Is there a gap in a qutrit chain with the moves 02 ↔ 10 and 12 ↔ 22?

Each site of an infinite chain has the states |0⟩, |1⟩, |2⟩, and H = Σhᵢ, where hᵢ acts on 2 consecutive sites as P₁ + 3P₂ + 2P₃, with orthogonal projectors on
P₁: 2|02⟩ − 3|10⟩
P₂: |12⟩ − |22⟩
P₃: |21⟩
Bound Δ, the infimum of the positive spectrum over all finite defects and domain walls between zero-energy states.

All bounds are rounded outwards (lower ones down, upper ones up). The percentage width comes from the printed bounds.

The moves conserve the count N(1) + N(2). Up to period 3, the repeating patterns on which no term acts are 0 and 1.

Upper bounds. H maps a finite defect in such patterns only to other shapes and positions of it, and any positive level among these is at least Δ. A search of hundreds of defects for low levels gave these examples:
- …000 11 000…, …000 102 000…, …000 22 000… and …000 12 000… form a closed class, which stays in place. On it 26H = [[18,−12,0,0], [−12,26,−12,0], [0,−12,47,−39], [0,0,−39,39]]. Here there is 1 zero mode, and the next level is at most 0.4397, a root of 169x³ − 845x² + 1069x − 321.
- …000 21 000…, …000 101 000…, …000 202 000… and …000 1002 000… form a closed class, which stays in place. On it 13H = [[39,−6,−6,0], [−6,18,0,−6], [−6,0,8,−6], [0,−6,−6,13]]. Here the lowest level is at most 0.1636, a root of 169x³ − 845x² + 1014x − 144.
- …000 211 000… belongs to a closed class of 8 shapes, which stays in place. Here the lowest level is at most 0.0898845.

On 3 sites, h₁+h₂ splits the strings on which it acts into connected classes:
002 010 (and 1 more with this spectrum): [[4,−6], [−6,9]]/13, eigenvalues 0, 1
012 022 102 110: [[39,−39,0,0], [−39,47,−12,0], [0,−12,26,−12], [0,0,−12,18]]/26, characteristic polynomial x(169x³ − 845x² + 1069x − 321), eigenvalues 0, 0.440, 1.34, 3.22
021 101: [[30,−6], [−6,9]]/13, characteristic polynomial 13x² − 39x + 18, eigenvalues (39 − 3√65)/26, (39 + 3√65)/26
112 122 212 222: [[3,−3,0,0], [−3,6,0,−3], [0,0,7,−3], [0,−3,−3,6]]/2, characteristic polynomial 4x⁴ − 44x³ + 150x² − 162x + 27, eigenvalues 0.202, 1.65, 3.74, 5.41
120 220: [[3,−3], [−3,3]]/2, eigenvalues 0, 3
121 221: [[7,−3], [−3,7]]/2, eigenvalues 2, 5
202 210: [[4,−6], [−6,35]]/13, characteristic polynomial 13x² − 39x + 8, eigenvalues (39 − √1105)/26, (39 + √1105)/26
211: 2

Lower bounds. Let εₘ be the least nonzero level of m consecutive terms with open ends. Terms more than 1 apart commute, so their products are ≥ 0, and ‖h‖ ≤ 3. Squaring the block and adding its translates, as Knabe did, then gives Δ ≥ (mεₘ − 3)/(m − 1), which no length below makes positive. More flexibly, a semidefinite program makes Σᵢⱼhᵢhⱼ/(m − |i − j|) − γΣhᵢ/m + Y⊗1 − 1⊗Y ≥ 0 on the block, where Y acts on the excited states of m − 1 terms, within each class of strings that they connect. Over all translates Y cancels and only distant products are missing, so H² ≥ γH and Δ ≥ γ.
m | largest matrix | εₘ ≥ | in the class of | unknowns in Y | γ | seconds
2 | 4 | 0.2023 | 112 | 3 | fails (≈ −1.8) | 0.02
3 | 8 | 0.1114 | 2012 | 29 | fails (≈ −0.018) | 0.04
4 | 16 | 0.0898 | 02012 | 167 | 0.0869 | 0.2
5 | 32 | 0.0898 | 002012 | 841 | 0.0898844 | 0.5
6 | 64 | 0.0898 | 0002012 | – | not run | 0.1
7 | 128 | 0.0898 | 00002012 | – | not run | 0.3
8 | 256 | 0.0898 | 000002012 | – | not run | 1

What mattered at m = 5. Each version of that inequality is limited by a worst block state (uncertified), whose products at distance 0, 1, … add up to about the best γ, in units of its energy. With Y = 0 it has 54, 46, ≈0, ≈0, ≈0% of its energy on successive terms (averaged over degenerate states), whereas Y forces equal shares.
version | % of its energy in the leading parts of h | products by distance | γ
Y = 0 | P₂: 69, P₃: 31 | 2.692, −3.107, ≈0, ≈0, ≈0 | none
no products beyond distance 1 | P₂: 86, P₃: 14, the rest: <1 | 2.856, −2.991 | none
full | P₁: 70, P₃: 27, P₂: 3 | 1.3271, −1.3580, 0.1175, 0.0033, ≈0 | 0.0898844

So 0.0898844 ≤ Δ ≤ 0.0898845, a width of under 0.001% of the upper bound.